A donor with 7 nuclei, in a field

An electron spin 1/2 has H = 30 Sᶻ + Σ A S·I (model values, MHz) with 1 × ³¹P (I = 1/2, A = 50), 2 × ²⁹Si (I = 1/2, A = 30) and 4 × ²⁹Si (I = 1/2, A = 6). Bound the lowest energy E at M = Sᶻ + Σ Iᶻ = −2, 0 and 2.

Bounds are rounded outwards (lower ones down, upper ones up), and the pieces' minima and the coefficients in Hψ/ψ are rounded down. Gains and percentages come from the printed bounds.

A star of bonds has no sign problem, so by Perron–Frobenius each group's total spin K is maximal in the lowest state, K = (1/2, 1, 2). Give each a piece A S·K + βSᶻ − μm, with m = Sᶻ + Kᶻ. These sum to H − μM if Σβ = 30 + 2μ, and then E ≥ μM + the sum of their minima. Their lower Breit–Rabi levels are −A/4 − μm − ½√(A²(K+½)² + 2Aβm + β²), or AK/2 ± β/2 − μm in the stretched states m = ±(K+½). With μ = 0, β = (24, 6, 0) gives E ≥ −40.231 − 31.170 − 9.000 = −80.401 at every M.

Barta's bound is E ≥ min Hψ/ψ for any ψ > 0, with the off-diagonal elements made negative. View a group as 2K qubits with n up, and take ψ = Π zⁿ. To the diagonal energy, flip-flops add −Σ|A|z(2K − n)/2 with the electron up, and −Σ|A|n/(2z) with it down.

M = −2. The basis state Sᶻ = −1/2, Kᶻ = (1/2, 0, −2) gives E ≤ −(30 + 50×1/2 − 6×2)/2 = −21.5. With μ = −4 the minima are:
  A = 50, β = 1, at m = 0: −12.5 − ½√(50² + 1²) ≥ −37.505
  A = 30, β = 12, at m = −1/2: −7.5 − 2 − ½√(45² − 360 + 12²) ≥ −30.767
  A = 6, β = 9, at m = −3/2: −1.5 − 6 − ½√(15² − 162 + 9²) ≥ −13.500
So E ≥ −37.505 − 30.767 − 13.500 + 8 = −73.772. With z = (1.06, 0.743, 0.0932), Hψ/ψ is at least:
  electron up, Σn = 1: −68.409 + 51.5n₁ + 26.145n₂ + 3.279n₃, least at (0, 0, 1): −65.13
  electron down, Σn = 2: 18.5 − 48.585n₁ − 35.189n₂ − 35.189n₃, least at (1, 1, 0): −65.274
So E ≥ −65.274 by Barta. Diagonalizing 8 states certifies [−49.609, −49.608], with ⟨Kᶻ⟩ ≈ (0.05, −0.11, −1.85).

M = 0. The basis state Sᶻ = −1/2, Kᶻ = (1/2, 1, −1) gives E ≤ −(30 + 50×1/2 + 30×1 − 6×1)/2 = −39.5. With μ = −1.6 the minima are:
  A = 50, β = 15, at m = 0: −12.5 − ½√(50² + 15²) ≥ −38.601
  A = 30, β = 4.8, at m = −1/2: −7.5 − 0.8 − ½√(45² − 144 + 4.8²) ≥ −30.118
  A = 6, β = 7, at m = −3/2: −1.5 − 2.4 − ½√(15² − 126 + 7²) ≥ −9.983
So E ≥ −38.601 − 30.118 − 9.983 = −78.702. With z = (1.3, 1.3, 1.3), Hψ/ψ is at least:
  electron up, Σn = 3: −105.6 + 57.5n₁ + 34.5n₂ + 6.9n₃, least at (0, 0, 3): −84.9
  electron down, Σn = 4: 18.5 − 44.231n₁ − 26.539n₂ − 5.308n₃, least at (1, 2, 1): −84.117
So E ≥ −84.9 by Barta. Diagonalizing 12 states certifies [−55.787, −55.786], with ⟨Kᶻ⟩ ≈ (0.32, 0.74, −0.78).

M = 2. The basis state Sᶻ = −1/2, Kᶻ = (1/2, 1, 1) gives E ≤ −(30 + 50×1/2 + 30×1 + 6×1)/2 = −45.5. With μ = 0 the minima are:
  A = 50, β = 24, at m = 0: −12.5 − ½√(50² + 24²) ≥ −40.231
  A = 30, β = 6, at m = 1/2: −7.5 − ½√(45² + 180 + 6²) ≥ −31.170
  A = 6, β = 0, at m = −3/2: −1.5 − ½√(15² + 0²) ≥ −9.000
So E ≥ −40.231 − 31.170 − 9.000 = −80.401. With z = (1.7, 2.5, 16), Hψ/ψ is at least:
  electron up, Σn = 5: −328 + 67.5n₁ + 52.5n₂ + 51n₃, least at (0, 1, 4): −71.5
  electron down, Σn = 6: 18.5 − 39.706n₁ − 21n₂ − 3.188n₃, least at (1, 2, 3): −72.77
So E ≥ −72.77 by Barta. Diagonalizing 8 states certifies [−59.4166, −59.4165], with ⟨Kᶻ⟩ ≈ (0.39, 0.89, 1.07).

Each bound's distance from the upper end of E's enclosure, relative to that end's gain below the basis state. The last two bounds optimize a log ψ that is quadratic in the n's:
M | gain | pieces | Barta | quadratic, lower | quadratic, upper
−2 | 28.108 | 86% | 56% | −49.609 (<0.01%) | −49.608 (<0.01%)
0 | 16.286 | 141% | 179% | −56.77 (6.0%) | −55.714 (0.44%)
2 | 13.9165 | 151% | 96.0% | −59.4166 (<0.01%) | −59.4165 (<0.01%)